Handy–Bessis bounds for the double well 2x¹⁰ + 2x⁸ − x⁶

A particle on the whole line has H = ½p² + V, with V = 2x¹⁰ + 2x⁸ − x⁶ and ħ = m = 1. V has local minima of −0.00622 at x ≈ ±0.527; a local maximum of 0 at x = 0. Bound the lowest level, E₀.

Bounds, including derived ones, are rounded outwards (lower ones down, upper ones up). Widths come from the printed numbers.

The lowest state has no node, so μₜ = ∫xᵗψ dx are the moments of a positive measure. For a test function h, (H − E)h = R with
  R = −0.5h″ + (2x¹⁰ + 2x⁸ − x⁶ − E)h.
At E = E₀, ∫Rψ dx = 0. Taking h = xᵗ for even t gives
  2μₜ₊₁₀ + 2μₜ₊₈ − μₜ₊₆ − Eμₜ − 0.5t(t − 1)μₜ₋₂ = 0
With μ₀ = 1, in terms of E, μ₂, μ₄, μ₆ and μ₈,
  μ₁₀ = 0.5E + 0.5μ₆ − μ₈
  μ₁₂ = 0.5 − 0.5E + 0.5Eμ₂ − 0.5μ₆ + 1.5μ₈
  μ₁₄ = −0.5 + 0.75E + 3μ₂ − 0.5Eμ₂ + 0.5Eμ₄ + 0.75μ₆ − 2μ₈
  μ₁₆ = 0.75 − E − 3μ₂ + 0.75Eμ₂ + 7.5μ₄ − 0.5Eμ₄ − μ₆ + 0.5Eμ₆ + 2.75μ₈
  μ₁₈ = −1 + 1.375E + 4.5μ₂ − Eμ₂ − 7.5μ₄ + 0.75Eμ₄ + 15.375μ₆ − 0.5Eμ₆ − 3.75μ₈ + 0.5Eμ₈

Their Hankel matrix must be positive. For instance,
  μ₆μ₁₀ − μ₈² = 0.5Eμ₆ + 0.5μ₆² − μ₆μ₈ − μ₈² ≥ 0
  μ₈μ₁₂ − μ₁₀² = −0.25E² − 0.5Eμ₆ + 0.5μ₈ + 0.5Eμ₈ + 0.5Eμ₂μ₈ − 0.25μ₆² + 0.5μ₆μ₈ + 0.5μ₈² ≥ 0
Where that fails, some h has R > 0, which the integral above forbids at E₀. At E = 0.4,
  h = x⁴ − 6x² + 10
  h″ = 12x² − 12
  R = 2x¹⁴ − 10x¹² + 7x¹⁰ + 26x⁸ − 10x⁶ − 0.4x⁴ − 3.6x² + 2
R is positive, with minimum 0.51 at x ≈ ±0.673. As h > 0 too, the local energy E + R/h exceeds E, and E₀ > 0.4 (Barta).
At E = 1.2,
  h = x⁶ − 10x⁴ + 35x² − 30
  h″ = 30x⁴ − 120x² + 70
  R = 2x¹⁶ − 18x¹⁴ + 49x¹² + 20x¹⁰ − 95x⁸ + 28.8x⁶ − 3x⁴ + 18x² + 1
R is positive, with minimum 1.0 at x = 0. Here h changes sign at x ≈ ±1.12. Kept only where h < 0, so that hR < 0, the test function is a trial state of energy below E, so E₀ < 1.2.
The table has the best bounds found as more moments are used, each with an exactly checked h. Diagonalization guides the search for E. The interval's width is relative to the first excitation energy, E₁ − E₀ ≈ 2.55.

moments up to | largest parity block | E₀ | width | seconds
x¹⁰ | 3 | ≥ −0.1 | — | 0.02
x¹² | 4 | ≥ −0.1 | — | 0.03
x¹⁴ | 4 | ≥ 0.55 | — | 0.03
x¹⁶ | 5 | [0.79, 1.11] | 0.13 | 0.03
x²⁰ | 6 | [0.80, 0.885] | 0.033 | 0.04
x²⁴ | 7 | [0.8640, 0.885] | 0.0082 | 0.05
x²⁸ | 8 | [0.8642, 0.8678] | 0.0014 | 0.06
x³² | 9 | [0.86703, 0.86766] | 2.5×10⁻⁴ | 0.08
x⁴⁰ | 11 | [0.867151, 0.867171] | 7.8×10⁻⁶ | 0.1

Any positive factor may multiply both the measure and the test function, which changes the recursion. With moments up to x¹⁶, and factors scaled to the diagonalized state's size:

factor | E₀ | width
exp(−0.5x²) | [0.72, 1.16] | 0.17
exp(−1.3x²) | [0.56, 0.98] | 0.16
exp(−3x²) | [0.74, 1.18] | 0.17
exp(−0.6x⁴) | [0.58, 0.97] | 0.15
exp(−1.4x⁴) | [0.68, 0.97] | 0.11
exp(−4x⁴) | ≤ 1.5 | —

With the factor exp(−1.4x⁴),
  R = −0.5h″ + 5.6x³h′ + (2x¹⁰ + 2x⁸ − 16.68x⁶ + 8.4x² − E)h
  2μₜ₊₁₀ + 2μₜ₊₈ − 16.68μₜ₊₆ + 2.8(2t + 3)μₜ₊₂ − Eμₜ − 0.5t(t − 1)μₜ₋₂ = 0
At E = 0.82,
  h = x⁸ − 2.5x⁶ + 5x⁴ − 3x² + 3.64
  h′ = 8x⁷ − 15x⁵ + 20x³ − 6x
  h″ = 56x⁶ − 75x⁴ + 60x² − 6
  R = 2x¹⁸ − 3x¹⁶ − 11.68x¹⁴ + 45.7x¹² − 28.92x¹⁰ − 48.5x⁸ + 67.3348x⁶ − 25.4x⁴ + 3.036x² + 0.0152
R is positive, with minimum 0.015 at x = 0. Also h > 0, so E₀ > 0.82.
At E = 0.875,
  h = x¹⁰ − 4x⁸ + 6.4x⁶ − 9.4x⁴ + 5.5x² − 6.35
  h′ = 10x⁹ − 32x⁷ + 38.4x⁵ − 37.6x³ + 11x
  h″ = 90x⁸ − 224x⁶ + 192x⁴ − 112.8x² + 11
  R = 2x²⁰ − 6x¹⁸ − 11.88x¹⁶ + 60.72x¹⁴ − 50.152x¹² − 58.583x¹⁰ + 122.86x⁸ − 77.202x⁶ + 20.025x⁴ − 1.7525x² + 0.05625
R is positive, with minimum 0.0079 at x ≈ ±0.255. Here h changes sign at x ≈ ±1.66, so E₀ < 0.875.

moments up to | E₀ with this factor | width | seconds
x¹⁰ | ≥ −23.5 | — | 0.03
x¹² | [−5.9, 2.1] | 3.1 | 0.04
x¹⁴ | [0.68, 2.1] | 0.56 | 0.04
x¹⁶ | [0.68, 0.97] | 0.11 | 0.04
x²⁰ | [0.834, 0.873] | 0.015 | 0.05
x²⁴ | [0.8643, 0.8679] | 0.0014 | 0.06
x²⁸ | [0.86707, 0.86722] | 5.9×10⁻⁵ | 0.06
x³² | [0.867145, 0.8671599] | 5.8×10⁻⁶ | 0.08
x⁴⁰ | [0.86715639, 0.86715649] | 3.9×10⁻⁸ | 0.1

E₀ is concave in the coefficient of x¹⁰ in V, with slope ⟨x¹⁰⟩. The same method gives E₀ ≥ 0.8568872 at 1.8 and E₀ ≥ 0.8768481 at 2.2. The chords to E₀ ≤ 0.86715649 at 2 put ⟨x¹⁰⟩ in [0.0484, 0.0514], and diagonalization gives 0.0498.

Let E* be the lowest level for odd states. With test functions x exp(−1.4x⁴) h,
  R = −0.5h″ + (5.6x³ − x⁻¹)h′ + (2x¹⁰ + 2x⁸ − 16.68x⁶ + 14x² − E)h
  2μₜ₊₁₀ + 2μₜ₊₈ − 16.68μₜ₊₆ + 2.8(2t + 5)μₜ₊₂ − Eμₜ − 0.5t(t + 1)μₜ₋₂ = 0
  μ₁₀ = 0.5E − 7μ₂ + 8.34μ₆ − μ₈
  μ₁₂ = 1.5 − 0.5E + 7μ₂ + 0.5Eμ₂ − 12.6μ₄ − 8.34μ₆ + 9.34μ₈
  μ₁₄ = (−3750 + 11675E − 150950μ₂ − 1250Eμ₂ + 31500μ₄ + 1250Eμ₄ + 149239μ₆ − 44200μ₈)/2500
At E = 3.25,
  h = x⁸ − 3x⁶ + 5.3x⁴ − 3.7x² + 3.4
  h′ = 8x⁷ − 18x⁵ + 21.2x³ − 7.4x
  h″ = 56x⁶ − 90x⁴ + 63.6x² − 7.4
  R = 2x¹⁸ − 4x¹⁶ − 12.08x¹⁴ + 53.24x¹² − 30.204x¹⁰ − 77.534x⁸ + 109.958x⁶ − 47.465x⁴ + 6.625x² + 0.05
R is positive, with minimum 0.034 at x ≈ ±0.604. Also h > 0, so E* > 3.25.
At E = 3.6,
  h = x⁶ − 3.6x⁴ + 3.26x² − 3.4
  h′ = 6x⁵ − 14.4x³ + 6.52x
  h″ = 30x⁴ − 43.2x² + 6.52
  R = 2x¹⁶ − 5.2x¹⁴ − 17.36x¹² + 59.768x¹⁰ − 13.5768x⁸ − 77.928x⁶ + 74.112x⁴ − 23.336x² + 2.46
R is positive, with minimum 0.035 at x ≈ ±0.520. Here h changes sign at x ≈ ±1.70, so E* < 3.6.
Moments up to x⁴⁰ put E* in [3.41327255, 3.41327274], and E* − E₀ in [2.54611606, 2.54611635].